Completing the square for LiHeH⁵⁺ as a triangle

Nuclei 1–3, of charges 2, 3, 1, are fixed in order around an equilateral triangle of side 1.2 about the origin of the xy plane, with 1 on the x axis. An electron in ℝ³, at distances r₁, r₂, r₃ from them, has H = −½Δ − 2/r₁ − 3/r₂ − 1/r₃ in atomic units. We bound its ground energy E from below by an inequality that holds point by point.

Bounds are rounded outwards (lower ones down, upper ones up), and the proved floor on W also leaves a small margin. Gaps, and the percentages of them closed, come from the printed numbers.

For any real vector field F, ‖∇ψ + Fψ‖² ≥ 0 shows that E is at least the infimum of W = V + ½div F − ½|F|², V being H's potential. With unit vectors uᵢ pointing away from the nuclei, div uᵢ = 2/rᵢ. So F = 2u₁ + 3u₂ + u₃ cancels V exactly, but reaches |F| = 6 far away and proves only E ≥ −18.

The point group is Cs, and no two sites are equivalent. The distances are
site | to 1 | to 2 | to 3
1 | 0 | 1.2 | 1.2
2 | 1.2 | 0 | 1.2
3 | 1.2 | 1.2 | 0

Keep those cusps but let F = Σ fᵢuᵢ weaken with tᵢ = rᵢ/(rᵢ + 1). Then V + ½div F = Σ [(fᵢ − Zᵢ)/rᵢ + ½uᵢ·∇fᵢ], Zᵢ being the charges. Tuning the coefficients, and then searching among round ones nearby, gives
f₁ = 2 − 2.5t₁ − 3t₁² + t₁t₂ + 1.5t₁t₃,
f₂ = 3 − 4.5t₂ − 2.5t₂² + 6t₂t₁ + 3t₂t₃,
f₃ = 1 − t₃ − 1.5t₃² + 0.5t₃t₁ + 0.5t₃t₂.
Far away every t is 1, so Σ fᵢ = (−1) + 5 + (−0.5) = 3.5 and W = −6.125. At some nearer points, in floating point, with W from the two rounded columns before it:
point | all tᵢ | all fᵢ | V + ½div F | ½F² | W
centroid | 0.41 0.41 0.41 | 0.89 2.25 0.51 | −5.345 | 1.253 | −6.598
midway 1–2 | 0.38 0.38 0.51 | 1.07 2.38 0.29 | −5.255 | 0.901 | −6.156
midway 1–3 | 0.38 0.51 0.38 | 1.04 1.78 0.58 | −5.107 | 1.687 | −6.794
midway 2–3 | 0.51 0.38 0.38 | 0.42 2.53 0.58 | −4.569 | 1.990 | −6.559
1 beyond 1, seen from the centroid | 0.50 0.68 0.68 | 0.85 2.21 0.03 | −2.031 | 4.683 | −6.714
At a nucleus W stays finite, but can depend on the direction of approach: −7.36 ± 0.22 at 1, −6.84 ± 0.55 at 2 and −6.04 ± 0.67 at 3. The lowest value that a search finds is −7.746, at the distances 1.2, 0.36, 1.3 from the nuclei. Points prove nothing between them, so interval arithmetic covers space, up to symmetry, with about 20000 boxes, and proves W ≥ −7.76 in all of them and beyond. Hence E ≥ −7.76.

W is concave in the coefficients, so tuning them is a convex problem. The proved floors below come from unrounded coefficients, tuned with a penalty on their size and a margin far away to spare boxes; the last column is the optimum without those, on sample points and uncertified. If ten million boxes give no proof, the penalty is raised, and the table counts only the last try. Gaps are measured from the top of −7.144 ≤ E ≤ −7.114, which 13 Sturmian shells give in 2.3 s.
terms in fᵢ | coefficients | E ≥ | gap/(−E) | boxes | time | optimum
tᵢ | 3 | −12.7 | 79% | 2000 | 0.2 s | −12.6
up to tᵢ² | 6 | −9.98 | 40% | 7000 | 0.2 s | −9.84
up to tᵢ⁴ | 12 | −7.97 | 12% | 90000 | 0.4 s | −7.95
up to tᵢ², tᵢtⱼ | 12 | −7.69 | 8.1% | 40000 | 0.9 s | −7.65
up to tᵢ³, tᵢtⱼ | 15 | −7.48 | 5.1% | 60000 | 1.0 s | −7.46
up to tᵢ⁴, tᵢtⱼ, tᵢ²tⱼ, tᵢtⱼ² | 30 | −7.19 | 1.1% | 2000000 | 5.1 s | −7.187

From the optimum −9.84, two more powers of tᵢ close 69% of the gap, and the products tᵢtⱼ instead close 80%. Leaving out one product lowers the optimum −7.65 to −8.21 for t₁t₂ (1.2 apart), but widens the fourth row's optimal gap by under a fifth for t₁t₃ (1.2 apart) or t₂t₃ (1.2 apart).